A renormalized lower bound for the spin-1 XX chain with single-ion anisotropy

Each site n ∈ ℤ has a spin Sₙ of length 1 (ħ = 1), and

H = Σₙ [−(SˣₙSˣₙ₊₁ + SʸₙSʸₙ₊₁) + (Sᶻₙ)²].

Bound the ground-state energy per site, e, by consistent marginals that a matrix-product tensor compresses.

Bounds are rounded outwards (lower ones down, upper ones up). Gaps come from the printed numbers.

Take the matrix-product state with A(+) = [[−4, −3], [3, 0]], A(0) = [[8, 0], [0, 4]] and A(−) = [[−4, 3], [−3, 0]]. On the entries 11, 12, 22 of a symmetric M, its transfer map M → ΣAMAᵀ is [[96, 0, 18], [0, 14, 0], [18, 0, 16]], with leading eigenvalue 56 + 2√481 ≈ 99.86. Contracting with the fixed point [[0.823, 0], [0, 0.177]] (shown rounded) on both sides gives ⟨SˣₙSˣₙ₊₁ + SʸₙSʸₙ₊₁⟩ = 1.05607 and ⟨(Sᶻₙ)²⟩ = 0.38029, so e ≤ −0.6757. Bond dimension χ = 48 gives e ≤ −0.6995. The best product state found has −0.5625, which puts the correlation energy at about 0.1370. Gaps to −0.6995, in brackets below, are fractions of that.

Minimizing the energy over density matrices of a window whose left and right marginals agree gives e ≥ −1.00001 on 2 sites (219%), −0.817 on 3 (86%), −0.764 on 4 (47%) and −0.740 on 5 (30%), the last in 0.3 s.

Beyond four sites, keep only ω = (1⊗W⊗1)ρ(1⊗W⊗1)ᵀ, of side 9χ², where W sends the inner spins to the product of their matrices: ++ → [[7, 12], [−12, −9]], +0 → [[−32, −12], [24, 0]], +− → [[25, −12], [−12, 9]], 0+ → [[−32, −24], [12, 0]], 00 → [[64, 0], [0, 16]], 0− → [[−32, 24], [−12, 0]], −+ → [[25, 12], [12, 9]], −0 → [[−32, 12], [−24, 0]], −− → [[7, −12], [12, −9]], and so on. If R and L multiply in one more spin's matrix on the right and on the left, the next length's ω′ ⪰ 0 has tr_right ω′ = (1⊗R)ω(1⊗R)ᵀ and tr_left ω′ = (L⊗1)ω(L⊗1)ᵀ. The state is also averaged over rotations about z and the rotation by π about x, which the four-site ρ must respect. The true state meets all these conditions whatever the tensor, so each entry below is a lower bound on e. A column ends when it stalls, closes the gap or grows costly.

sites | side of ρ | the tensor above | a χ = 3 tensor with energy −0.6954
6 | 729 | −0.728 (21%), 0.3 s | −0.728 (21%), 1 s
8 | 6561 | −0.717 (13%), 0.4 s | −0.715 (11%), 3 s
12 | 3¹² | −0.711 (8.4%), 0.6 s | −0.7067 (5.3%), 7 s
16 | 3¹⁶ | −0.7090 (6.9%), 0.9 s | −0.7042 (3.4%), 11 s
24 | 3²⁴ | −0.7085 (6.6%), 1 s | −0.7028 (2.4%), 18 s
32 | 3³² | −0.7084 (6.5%), 2 s | not run

Compression leaves a gap of 0.0033 at best in this table, 12 times smaller than the 0.0405 of five full sites. A random χ = 2 tensor gives −0.731 (23%) on 12 sites. Altogether −0.7028 ≤ e ≤ −0.6995. The lower bound comes from the table's entry for 24 sites and χ = 3, and the upper from the state with χ = 48, by separate certificates that are not printed.

uncertified mean | optimum on 24 sites, χ = 3 | a trial state of large χ
SˣₙSˣₙ₊₁ + SʸₙSʸₙ₊₁ | 1.0455 | 1.0406
(Sᶻₙ)² | 0.3428 | 0.3410